Weighted clusters for the SU(6) Heisenberg model on the kagome lattice

SU(6) spins, each with six colours, sit on the infinite kagome lattice (3.6.3.6). Its 2D cell has three sites (A1 to A3), and A2(0,1) is A2 shifted by (0,1) cells. Each cell's six bonds are equivalent, with J = 1: A1–A2, A1–A2(0,1), A1–A3, A1–A3(−1,1), A2–A3, A2–A3(−1,0).
H = Σ J Pᵢⱼ counts each bond once. Pᵢⱼ swaps two sites' colours. Bound the ground-state energy per site, e.

Bounds are rounded outwards (lower ones down, upper ones up), and a tiny safety margin can shift even round values. Gaps and percentages come from the printed numbers.

Let p be the mean of ⟨P⟩ over the bonds. Then e = 2p. The contents of Young diagrams with at most six rows show p ≥ −1 on a bond. Multiplying by 2 gives e ≥ −2.0000.

Any state bounds e from above. These repeat a unit along the given cell vectors, perhaps with commuting or disjoint gates on top, so that interval arithmetic can evaluate them on the infinite lattice.
optimized unit | repeated by | e ≤
three unentangled spins | (1,0) (0,1) | 10⁻⁶
two 6-site clusters | (2,−4) (1,0) | −1.0277
two 6-site clusters joined by four 2-site gates | (2,0) (0,2) | −1.0617

For Anderson's cluster bound, spread one cell's total coupling, 6 for p, over the matching terms in a cluster, to make an operator W. Averaged over its symmetry copies, ⟨W⟩ = 3e in the ground state, so e ≥ λ/3 for its lowest eigenvalue λ. The weights can be tuned, and other terms added with weights that cancel over equivalent places, since neither changes that average. These are four of 23 clusters tried with tuned weights, each the best trade-off of bound and simplicity in its size range, except III, picked as a weaker contrast:
I, a triangle: A1, A2, A3
II, a hexagon with one of its six neighbours: A1, A3, A2(1,0), A1(1,0), A3(0,1), A2(0,1), A2
III, a bond with three of its five neighbours and two further sites: A1, A2, A3, A1(0,−1), A2(0,1), A1(0,1), A2(0,−1)
IV, a triangle with its six neighbours: A1, A2, A3, A1(0,−1), A2(1,0), A2(0,1), A3(−1,0), A1(1,−1), A3(−1,1)

The table has certified lower bounds on e, with the number of free weights in brackets. The gap is from a row's best bound to the best trial state's energy, relative to 1.3950, that state's depth below the infinite-temperature energy 1/3.
cluster | sites | bonds | equal weights | tuned weights | added pair terms | added three-site terms | gap | seconds
I | 3 | 3 | −2.0001 | none free | none free | not run | 67% | <0.1
II | 7 | 8 | −1.8118 | −1.7718 (4) | −1.7667 (7) | −1.7667 (14) | 51% | 0.6
III | 7 | 7 | −1.9142 | −1.8902 (3) | −1.8902 (5) | −1.8902 (9) | 59% | 0.6
IV | 9 | 12 | −1.7143 | −1.5873 (2) | none free | not run | 38% | 1
On IV, tuned weights close 19% of the gap from −1.7143 and added pair terms none.

Number the sites of IV from 1 to 9. Each row's terms share its weight evenly.
for | terms | equal weight | mean in a ground state of that W | tuned weight
p | 1–2, 1–3, 2–3 | 1.5 | −0.687 | 2.4
p | 1–6, 1–9, 2–4, 2–7, 3–5, 3–8 | 3 | −0.871 | 3.9
p | 4–7, 5–8, 6–9 | 1.5 | −1.000 | −0.3
Equal weights let p be −1.000 on 4–7 but −0.687 on the equivalent 1–2. Tuning gives these two terms the weights −0.10 and 0.80, and both means become −0.794 in a mixture of the tuned W's lowest states. For the Young diagrams [3,2,1,1,1,1], [4,1,1,1,1,1], [2,2,2,1,1,1], [3,3,1,1,1], [4,2,1,1,1], W's lowest levels are −4.7619, −4.7613, −4.7491, −4.3206, −4.3128, and no other sector goes below the least of them. With these rounded weights, interval Cholesky factorization proves W ≥ −4.7620, so e ≥ −1.5874. The table's −1.5873 comes from a separate certificate, with the weights tuned to seven decimals.

The best lower bound is the table's entry for IV with tuned weights, whose certificate isn't printed. So −1.5873 ≤ e ≤ −1.0617, which is 1.0617 to 1.5873 below the unentangled state's 0.